The head of the 3 ← 0 band of ²⁷Al⁸⁰Se

For the ²Σ⁺ state of ²⁷Al⁸⁰Se, with electron spin ignored, let ρ = r/(2.177 Å) > 0 be the scaled bond length and z = 1 − 1/ρ. At rotational quantum number J, in cm⁻¹,

H_J = 0.1763(−d²/dρ² + J(J + 1)/ρ²) + V, V = 301200z² − 431000z³ − 625000z⁴ − 535000z⁵ + 21000000z⁶.

The constant B = 0.1763 belongs to the reduced mass 20.171 u. V was fitted to B3LYP/def2-TZVPP energies from 1.96 to 2.51 Å (rms error 2 cm⁻¹ about its unrounded minimum) and made to keep a single well outside that range; the rounded numbers define H_J.

Its eigenvalues are E(v, J), v = 0, 1, …. The R branch has lines R(J) = E(3, J + 1) − E(0, J). Find a J at which they stop rising and turn back, and prove it. All claims are about this model, not about experiment.

Bounds, including derived ones, are rounded outwards (lower ones down, upper ones up). Widths come from the rounded bounds, not all of which are printed.

An uncertified grid solution has rotational constants B₀ = 0.175805 and B₃ = 0.172766. With m = J + 1 the lines are then near 1352.99 + 0.348571m − 0.003039m², highest at J ≈ 56.3. The centrifugal term −4Dm³, with D = 0.1763²/301200 = 1.03×10⁻⁷, moves this to 55.7, and the grid's own lines peak at J = 55. A proof needs opposite signs for

R(55) − R(54) = E(3, 56) − E(3, 55) − E(0, 55) + E(0, 54),
R(56) − R(55) = E(3, 57) − E(3, 56) − E(0, 56) + E(0, 55).

Upper bounds alone decide neither. Sharp lower bounds up to v = 3 need a rough one on v = 4. Sturm's theorem gives V ≥ 224000(z − 0.0023)² − 5 on z < 1. This Kratzer potential has the exact levels 224000·0.9977²·(1 − g/n²) − 5, with g = 224000/0.1763 = 1270561.54 and n = v + ½ + √(g + (J + ½)²). Hence E(4, 54) ≥ 2278.5 (n = 1133.008659), E(4, 55) ≥ 2297.5 (n = 1133.057395), E(4, 56) ≥ 2316.8 (n = 1133.107014) and E(4, 57) ≥ 2336.5 (n = 1133.157518).

At J = 56, the 4 functions ρ^(1280.8 + k) exp(−1270ρ), k = 0, 1, 2, 3, have Ritz values θ = 789.8309, 1242.7331, 1690.7641, 2134.0938, rounded up. The residuals (H − θᵢ)φᵢ of the Ritz vectors have the Gram matrix

G ≈ [7.36119, −44.8874, 3.82644, 7.27782; −44.8874, 280.548, −85.5746, 11.8681; 3.82644, −85.5746, 690.655, −182.702; 7.27782, 11.8681, −182.702, 1344.11].

The distances to 2316.8 are d = 1526.97, 1074.07, 626.036, 182.706. Lehmann's lower bounds are the eigenvalues of the matrix form of Temple's formula,

θᵢδᵢⱼ − Gᵢⱼ/√(dᵢdⱼ) ≈ [789.8260, 0.0351, −0.0039, −0.0138; 0.0351, 1242.4718, 0.1044, −0.0268; −0.0039, 0.1044, 1689.6608, 0.5402; −0.0138, −0.0268, 0.5402, 2126.7371],

namely E(0, 56) ≥ 789.8259, E(1, 56) ≥ 1242.4718, E(2, 56) ≥ 1689.6601 and E(3, 56) ≥ 2126.7377.

The table's first two rows take their upper bounds from ρ^1280.8 to ρ^1283.8, times exp(−1270ρ), and each later row adds one power at either end. Widths of enclosures are relative to 2B = 0.3526, the spacing of lines near the band's origin. Bounds that are not printed are kept to 7 decimals. Lehmann's times leave out optimizing the Kratzer potential and the exponents.

lower bounds | width of E(0, 56) | width of E(3, 56) | R(55) − R(54) | R(56) − R(55) | time
Kratzer | 11100% | 58800% | [−247, 247] | [−247, 247] | 200 ms
Lehmann, 4 functions | 1.4% | 2090% | [−8, 8] | [−8, 8] | 30 ms
Lehmann, 6 functions | 0.0083% | 2030% | [−8, 8] | [−8, 8] | 30 ms
Lehmann, 8 functions | 2.8×10⁻⁵% | 4.7% | [−0.012, 0.022] | [−0.018, 0.016] | 30 ms
Lehmann, 10 functions | 2.8×10⁻⁵% | 0.24% | [0.0043, 0.0061] | [−0.0020, −0.0002] | 40 ms
Lehmann, 12 functions | 2.8×10⁻⁵% | 0.0048% | [0.005239, 0.005273] | [−0.001100, −0.001064] | 50 ms
Lehmann, 14 functions | 2.8×10⁻⁵% | 5.7×10⁻⁵% | [0.0052557, 0.0052562] | [−0.0010821, −0.0010815] | 60 ms

Both signs are first decided with 10 functions. The last row gives

J | E(0, J) | E(3, J + 1) | R(J)
54 | [750.9401229, 750.9401230] | [2113.8135731, 2113.8135732] | [1362.8734501, 1362.8734503]
55 | [770.2095419, 770.2095420] | [2133.0882480, 2133.0882482] | [1362.8787060, 1362.8787063]
56 | [789.8267267, 789.8267268] | [2152.7043510, 2152.7043512] | [1362.8776242, 1362.8776245]

So the R branch of ²⁷Al⁸⁰Se turns back at J = 55, about 9.89 cm⁻¹ above the band's origin. The rigid estimate 56.3 is 1 line too late, and the corrected one, 55.7, is 1 line too late.

Gaps and ratios use the printed bounds unless stated. Intermediate decimals and uncertified values are each rounded from full precision, but the formula for the lines and both estimates of J use the printed constants.